A lower bound worked in full for NaNH₂, (4e, 4o)

The model geometry is Cs, with these bond lengths in Å: Na–N 2.08; each N–H 1.02. Angles: H1–N–H2 103°, H1–N–Na 124°. H is the Coulomb Hamiltonian of 4 electrons in the 4 natural orbitals of a ¹A′ CASSCF/cc-pVDZ solution, with 8 inner orbitals (7 a′, 1 a″) kept full.

Orbitals (Cs labels; main atomic weights):
1 (a′): σ(N–H); N 2p 50%, H 1s 39%
2 (a″): σ(N–H); N 2p 57%, H 1s 43%
3 (a′): σ*(N–H); H 1s 55%, N 2p 23%
4 (a″): σ*(N–H); H 1s 55%, N 2p 39%

With E_pq = Σ_σ a†_pσ a_qσ, and leaving out the constant energy of the nuclei and inner orbitals, H = Σ h_pq E_pq + ½ Σ (pq|rs)(E_pq E_rs − δ_qr E_ps). The integrals below, rounded to whole millihartrees (mEh), define this finite model, whose lower bounds say nothing about the continuum. Those not related to them by permutation symmetry are zero.
h₁₁ = −2294, h₂₂ = −2062, h₃₃ = −1355, h₄₄ = −1267, h₁₃ = 321, h₂₄ = −257
(11|11) = 643, (22|22) = 568, (33|33) = 655, (44|44) = 625, (11|22) = 560, (11|33) = 627, (11|44) = 565, (22|33) = 557, (22|44) = 572, (33|44) = 591
(12|12) = 110, (13|13) = 148, (14|14) = 45, (23|23) = 58, (24|24) = 139, (34|34) = 110
(11|13) = −125, (11|24) = 74, (12|14) = −24, (12|23) = 36, (12|34) = −100, (13|22) = −81, (13|24) = −113, (13|33) = −138, (13|44) = −104, (14|23) = −50, (14|34) = 30, (22|24) = 88, (23|34) = −42, (24|33) = 81, (24|44) = 121

Enclose its lowest singlet energy E by a trial state and a certificate short enough to check.

Energy bounds are rounded outwards (lower ones down, upper ones up), and floors on eigenvalues and the certificate's constant are rounded down. Gaps come from the printed energies.

The determinant Φ with occupations |2200⟩ has E₀ = 2h₁₁ + 2h₂₂ + (11|11) + (22|22) + 4(11|22) − 2(12|12) = −5481. These orthogonal functions have its spin:
E₃₁E₄₂Φ, with squared norm 4 and coupling to Φ 4(13|24) − 2(14|23) = −352
E₃₁²Φ/2, with coupling to Φ (13|13) = 148, lies −2h₁₁ + 2h₃₃ − (11|11) + (33|33) − 4(11|22) + 4(22|33) + 2(12|12) − 2(23|23) = 1982 above it
E₄₂²Φ/2, with coupling to Φ (24|24) = 139
E₃₂²Φ/2, with coupling to Φ (23|23) = 58
E₄₁²Φ/2, with coupling to Φ (14|14) = 45
On Φ and these, H − E₀ has the lower triangle [0; −352, 8402; 148, −252, 1982; 139, −252, 0, 1797; 58, 300, 110, 110, 1693; 45, 300, 110, 110, 0, 2026]. The coefficients 1, 0.04, −0.07, −0.07, −0.03, −0.02 give E ≤ −5481 − 36.1632/1.0175 ≤ −5516.54. Full CI, which is numerically exact, gives E ≤ −5523.112, so the correlation energy E₀ − E is 42.112 mEh.

On 4 electrons, H is a sum over pairs of K = (h + h′)/3 + v, where h and h′ act on the pair's two electrons and v is their repulsion. A singlet has on average 3 singlet and 3 triplet pairs. Each costs at least K's lowest eigenvalue for its spin (the D condition). The normalized pair 11 has 2×(−2294)/3 + 643 = −886.3, and 12 has (−2294 − 2062)/3 + 560 ± 110. Here are K's blocks, as rounded lower triangles, each with a floor on its eigenvalues that was proved by exact elimination.
Singlet 11, 13, 22, 24, 33, 44: [−886.3; −25.5, −441.3; 110.0, 50.9, −806.7; −33.9, −150.0, 3.3, −398.7; 148.0, −43.8, 58.0, −59.4, −248.3; 45.0, 42.4, 139.0, 50.0, 110.0, −219.7] ≥ −983.3
Singlet 12, 14, 23, 34: [−782.0; −35.7, −577.0; 62.0, −213.0, −524.0; −163.0, 33.0, −46.7, −173.0] ≥ −831.3
Triplet 12, 14, 23, 34: [−1002.0; 12.3, −667.0; 10.0, 13.0, −640.0; −63.0, −27.0, −37.3, −393.0] ≥ −1008.9
Triplet 13, 24: [−737.3; −50.0, −676.7] ≥ −765.5
So E ≥ −3×983.3 − 3×1008.9 = −5976.6, a gap of 1077% of the correlation energy.

Holes give the Q condition. The full shell has the Fock elements F₁₁ = −2294 + 643 + 2×560 − 110 + 2×627 − 148 + 2×565 − 45 = 1550, F₂₂ = −2062 + 568 + 2×560 − 110 + 2×557 − 58 + 2×572 − 139 = 1577, F₃₃ = −1355 + 655 + 2×627 − 148 + 2×557 − 58 + 2×591 − 110 = 2534, F₄₄ = −1267 + 625 + 2×565 − 45 + 2×572 − 139 + 2×591 − 110 = 2520, F₁₃ = −378 and F₂₄ = 328, and the energy tr(h + F) = 1203. Its 4 holes have −F for h and the same repulsion, and form 3 singlet and 3 triplet pairs.
Singlet 11, 13, 22, 24, 33, 44: [−390.3; 1.4, −586.3; 110.0, 50.9, −483.3; −33.9, −150.0, −30.2, −654.7; 148.0, −17.0, 58.0, −59.4, −1034.3; 45.0, 42.4, 139.0, 16.5, 110.0, −1055.0] ≥ −1178.8
Singlet 12, 14, 23, 34: [−372.3; −59.3, −746.7; 81.0, −213.0, −755.3; −163.0, 52.0, −70.3, −983.7] ≥ −1033.4
Triplet 12, 14, 23, 34: [−592.3; −11.3, −836.7; −9.0, 13.0, −871.3; −63.0, −8.0, −13.7, −1203.7] ≥ −1211.0
Triplet 13, 24: [−882.3; −50.0, −932.7] ≥ −963.5
So E ≥ 1203 − 3×1178.8 − 3×1211.0 = −5966.4, a gap of 1053%.

Subtracting squares first does better. Let γ_pq = ⟨E_pq⟩ and Γ_pq,rs = Σ_στ ⟨a†_pσ a†_qτ a_sτ a_rσ⟩ = Γ_qp,sr = Γ_rs,pq in a real state, so that ⟨H⟩ = Σ h_pq γ_pq + ½ Σ (pr|qs) Γ_pq,rs. ‖B‖² is ⟨B†B⟩ summed over any spin components, P†_pq = a†_p↑a†_q↓ + a†_q↑a†_p↓ (one term if p = q), and σ_pq = a†_p σ a_q with Pauli's matrices.
s₁ = ‖E₁₂ − 0.96E₃₄ + 0.4E₂₃‖² = γ₂₂ + 0.16γ₃₃ + 0.9216γ₄₄ + Γ₁₂,₂₁ + 0.16Γ₂₃,₃₂ + 0.9216Γ₃₄,₄₃ + 0.8Γ₁₃,₂₂ − 1.92Γ₁₄,₂₃ − 0.768Γ₂₄,₃₃
s₂ = ‖P†₂₂ + 0.89P†₁₁ + 0.1P†₃₃ + 0.09P†₄₄‖² = 1.8102 − 0.7921γ₁₁ − γ₂₂ − 0.01γ₃₃ − 0.0081γ₄₄ + 0.39605Γ₁₁,₁₁ + 0.5Γ₂₂,₂₂ + 0.005Γ₃₃,₃₃ + 0.00405Γ₄₄,₄₄ + 0.89Γ₁₁,₂₂ + 0.089Γ₁₁,₃₃ + 0.0801Γ₁₁,₄₄ + 0.1Γ₂₂,₃₃ + 0.09Γ₂₂,₄₄ + 0.009Γ₃₃,₄₄
s₃ = ‖E₁₃ − 0.9E₂₄ + 0.15E₃₁ − 0.15E₄₂‖² = 0.0225γ₁₁ + 0.0225γ₂₂ + γ₃₃ + 0.81γ₄₄ + 1.0225Γ₁₃,₃₁ + 0.8325Γ₂₄,₄₂ + 0.3Γ₁₁,₃₃ − 0.57Γ₁₂,₃₄ − 1.845Γ₁₄,₃₂ + 0.27Γ₂₂,₄₄
s₄ = ‖E₄₃ − 0.97E₂₁ + 0.78E₁₄‖² = 0.9409γ₁₁ + γ₃₃ + 0.6084γ₄₄ + 0.9409Γ₁₂,₂₁ + 0.6084Γ₁₄,₄₁ + Γ₃₄,₄₃ − 1.5132Γ₁₁,₂₄ + 1.56Γ₁₃,₄₄ − 1.94Γ₁₄,₂₃
s₅ = ‖σ₁₃ − 0.85σ₂₄ − 0.12σ₃₁ + 0.11σ₄₂‖² = 0.0432γ₁₁ + 0.0363γ₂₂ + 3γ₃₃ + 2.1675γ₄₄ − 2.0288Γ₁₃,₁₃ − 1.0144Γ₁₃,₃₁ − 1.4692Γ₂₄,₂₄ − 0.7346Γ₂₄,₄₂ + 0.72Γ₁₁,₃₃ − 0.424Γ₁₂,₃₄ − 0.848Γ₁₂,₄₃ + 3.4528Γ₁₄,₂₃ + 1.7264Γ₁₄,₃₂ + 0.561Γ₂₂,₄₄
s₆ = ‖E₁₄ + 0.84E₃₄ − 0.47E₁₂‖² = 0.2209γ₂₂ + 1.7056γ₄₄ − 0.94γ₂₄ + 0.2209Γ₁₂,₂₁ + Γ₁₄,₄₁ + 0.7056Γ₃₄,₄₃ − 0.94Γ₁₂,₄₁ − 0.7896Γ₁₄,₂₃ + 1.68Γ₁₄,₄₃
s₇ = ‖σ₁₂ + 0.72σ₂₁ − 0.71σ₃₄ − 0.55σ₄₃‖² = 1.5552γ₁₁ + 3γ₂₂ + 0.9075γ₃₃ + 1.5123γ₄₄ − 3.0368Γ₁₂,₁₂ − 1.5184Γ₁₂,₂₁ − 1.6132Γ₃₄,₃₄ − 0.8066Γ₃₄,₄₃ − 4.32Γ₁₁,₂₂ + 2.1224Γ₁₃,₂₄ + 4.2448Γ₁₃,₄₂ + 2.212Γ₁₄,₂₃ + 4.424Γ₁₄,₃₂ − 2.343Γ₃₃,₄₄
s₈ = ‖P†₁₂ + 0.28P†₂₃ − 0.11P†₃₄‖² = 2.181 − γ₁₁ − 1.0784γ₂₂ − 0.0905γ₃₃ − 0.0121γ₄₄ − 0.56γ₁₃ + 0.0616γ₂₄ + Γ₁₂,₁₂ + Γ₁₂,₂₁ + 0.0784Γ₂₃,₂₃ + 0.0784Γ₂₃,₃₂ + 0.0121Γ₃₄,₃₄ + 0.0121Γ₃₄,₄₃ + 0.56Γ₁₂,₂₃ + 0.56Γ₁₂,₃₂ − 0.22Γ₁₂,₃₄ − 0.22Γ₁₂,₄₃ − 0.0616Γ₂₃,₃₄ − 0.0616Γ₂₃,₄₃
s₉ = ‖E₂₃ − 0.77E₁₄ + 0.05E₃₂ − 0.04E₄₁‖² = 0.0016γ₁₁ + 0.0025γ₂₂ + γ₃₃ + 0.5929γ₄₄ + 0.5945Γ₁₄,₄₁ + 1.0025Γ₂₃,₃₂ + 0.0616Γ₁₁,₄₄ − 0.157Γ₁₂,₄₃ − 1.544Γ₁₃,₄₂ + 0.1Γ₂₂,₃₃
s₁₀ = ‖E₂₄ + 0.88E₁₃ + 0.12E₂₂ − 0.12E₁₁‖² = 0.0144γ₁₁ + 0.0144γ₂₂ + 0.7744γ₃₃ + γ₄₄ − 0.2112γ₁₃ + 0.24γ₂₄ + 0.0144Γ₁₁,₁₁ − 0.0288Γ₁₂,₁₂ + 0.7744Γ₁₃,₃₁ + 0.0144Γ₂₂,₂₂ + Γ₂₄,₄₂ − 0.2112Γ₁₁,₁₃ − 0.24Γ₁₂,₁₄ + 0.2112Γ₁₂,₃₂ + 1.76Γ₁₄,₃₂ + 0.24Γ₂₂,₂₄

In ⟨H⟩ − 91.8s₁ − 229s₂ − 290s₃ − 33.4s₄ − 30s₅ − 52.2s₆ − 22s₇ − 119s₈ − 180s₉ − 45s₁₀, these coefficients change:
constant: −1.8102×229 − 2.181×119 ≥ −674.08
γ₁₁: −2294 + 0.7921×229 − 0.0225×290 − 0.9409×33.4 − 0.0432×30 − 1.5552×22 + 119 − 0.0016×180 − 0.0144×45 ≈ −2068.01
γ₂₂: −2062 − 91.8 + 229 − 0.0225×290 − 0.0363×30 − 0.2209×52.2 − 3×22 + 1.0784×119 − 0.0025×180 − 0.0144×45 ≈ −1882.71
γ₃₃: −1355 − 0.16×91.8 + 0.01×229 − 290 − 33.4 − 3×30 − 0.9075×22 + 0.0905×119 − 180 − 0.7744×45 ≈ −2004.84
γ₄₄: −1267 − 0.9216×91.8 + 0.0081×229 − 0.81×290 − 0.6084×33.4 − 2.1675×30 − 1.7056×52.2 − 1.5123×22 + 0.0121×119 − 0.5929×180 − 45 ≈ −1942.58
γ₁₃: 642 + 0.56×119 + 0.2112×45 ≈ 718.14
γ₂₄: −514 + 0.94×52.2 − 0.0616×119 − 0.24×45 ≈ −483.06
Γ₁₁,₁₁: 321.5 − 0.39605×229 − 0.0144×45 ≈ 230.16
Γ₁₂,₁₂: 560 + 3.0368×22 − 119 + 0.0288×45 ≈ 509.11
Γ₁₂,₂₁: 110 − 91.8 − 0.9409×33.4 − 0.2209×52.2 + 1.5184×22 − 119 ≈ −110.35
Γ₁₃,₁₃: 627 + 2.0288×30 ≈ 687.86
Γ₁₃,₃₁: 148 − 1.0225×290 + 1.0144×30 − 0.7744×45 ≈ −152.94
Γ₁₄,₄₁: 45 − 0.6084×33.4 − 52.2 − 0.5945×180 ≈ −134.53
Γ₂₂,₂₂: 284 − 0.5×229 − 0.0144×45 ≈ 168.85
Γ₂₃,₂₃: 557 − 0.0784×119 ≈ 547.67
Γ₂₃,₃₂: 58 − 0.16×91.8 − 0.0784×119 − 1.0025×180 ≈ −146.47
Γ₂₄,₂₄: 572 + 1.4692×30 ≈ 616.08
Γ₂₄,₄₂: 139 − 0.8325×290 + 0.7346×30 − 45 ≈ −125.39
Γ₃₃,₃₃: 327.5 − 0.005×229 ≈ 326.36
Γ₃₄,₃₄: 591 + 1.6132×22 − 0.0121×119 ≈ 625.05
Γ₃₄,₄₃: 110 − 0.9216×91.8 − 33.4 − 0.7056×52.2 + 0.8066×22 − 0.0121×119 ≈ −28.53
Γ₄₄,₄₄: 312.5 − 0.00405×229 ≈ 311.57
Γ₁₁,₁₃: −250 + 0.2112×45 ≈ −240.5
Γ₁₁,₂₂: 110 − 0.89×229 + 4.32×22 = 1.23
Γ₁₁,₂₄: −48 + 1.5132×33.4 ≈ 2.54
Γ₁₁,₃₃: 148 − 0.089×229 − 0.3×290 − 0.72×30 ≈ 19.02
Γ₁₁,₄₄: 45 − 0.0801×229 − 0.0616×180 ≈ 15.57
Γ₁₂,₁₄: 148 + 0.24×45 = 158.8
Γ₁₂,₂₃: 72 − 0.56×119 = 5.36
Γ₁₂,₃₂: −162 − 0.56×119 − 0.2112×45 ≈ −238.14
Γ₁₂,₃₄: −226 + 0.57×290 + 0.424×30 + 0.22×119 = −21.8
Γ₁₂,₄₁: −48 + 0.94×52.2 ≈ 1.07
Γ₁₂,₄₃: −100 + 0.848×30 + 0.22×119 + 0.157×180 = −20.12
Γ₁₃,₂₂: 72 − 0.8×91.8 = −1.44
Γ₁₃,₂₄: −200 − 2.1224×22 ≈ −246.69
Γ₁₃,₄₂: −100 − 4.2448×22 + 1.544×180 ≈ 84.53
Γ₁₃,₄₄: 60 − 1.56×33.4 ≈ 7.9
Γ₁₄,₂₃: −200 + 1.92×91.8 + 1.94×33.4 − 3.4528×30 + 0.7896×52.2 − 2.212×22 ≈ −69.98
Γ₁₄,₃₂: −226 + 1.845×290 − 1.7264×30 − 4.424×22 − 1.76×45 = 80.73
Γ₁₄,₄₃: 60 − 1.68×52.2 ≈ −27.7
Γ₂₂,₂₄: 176 − 0.24×45 = 165.2
Γ₂₂,₃₃: 58 − 0.1×229 − 0.1×180 = 17.1
Γ₂₂,₄₄: 139 − 0.09×229 − 0.27×290 − 0.561×30 = 23.26
Γ₂₃,₃₄: −84 + 0.0616×119 ≈ −76.67
Γ₂₃,₄₃: 162 + 0.0616×119 ≈ 169.33
Γ₂₄,₃₃: −84 + 0.768×91.8 ≈ −13.5
Γ₃₃,₄₄: 110 − 0.009×229 + 2.343×22 ≈ 159.49
Sharing each, unrounded, among its equal moments gives new integrals, and a new K.
Singlet 11, 13, 22, 24, 33, 44: [−918.36; −0.79, −822.69; 1.23, −1.02, −917.44; 1.80, −81.08, 2.96, −784.41; 19.02, −25.89, 17.10, −9.54, −683.85; 15.57, 5.58, 23.26, 57.26, 159.49, −671.91] ≥ −920.40
Singlet 12, 14, 23, 34: [−918.15; −0.58, −906.39; 3.30, 5.38, −894.65; −20.96, 1.84, −34.18, −719.29] ≥ −920.35
Triplet 12, 14, 23, 34: [−697.45; −1.64, −637.33; 2.06, −75.35, −601.71; −0.84, 29.54, −42.49, −662.23] ≥ −697.52
Triplet 13, 24: [−516.81; −165.61, −533.63] ≥ −691.05
So E ≥ −674.08 − 3×920.40 − 3×697.52 = −5527.84, a gap of 11%, and with the short trial state −5527.84 ≤ E ≤ −5516.54.

What each square buys, with the weights optimized afresh each time:
square | E ≥ with those up to it | E ≥ with all but it
s₁ | −5799 | −5593.9
s₂ | −5642.0 | −5756
s₃ | −5607.6 | −5602.1
s₄ | −5583.5 | −5541.2
s₅ | −5571.6 | −5532.8
s₆ | −5561.3 | −5546.2
s₇ | −5560.0 | −5560.7
s₈ | −5536.3 | −5559.8
s₉ | −5532.6 | −5533.5
s₁₀ | −5526.8 | −5532.6

A semidefinite program over all squares of aa, a†a† and a†a (DQG) certifies −5524.267 (a gap of 2.7%, in 0.03 s). Adding T1 and T2′, the sums of two squares of cubic operators whose three-electron terms cancel, gives −5523.139 (a gap of 0.064%, in 0.08 s).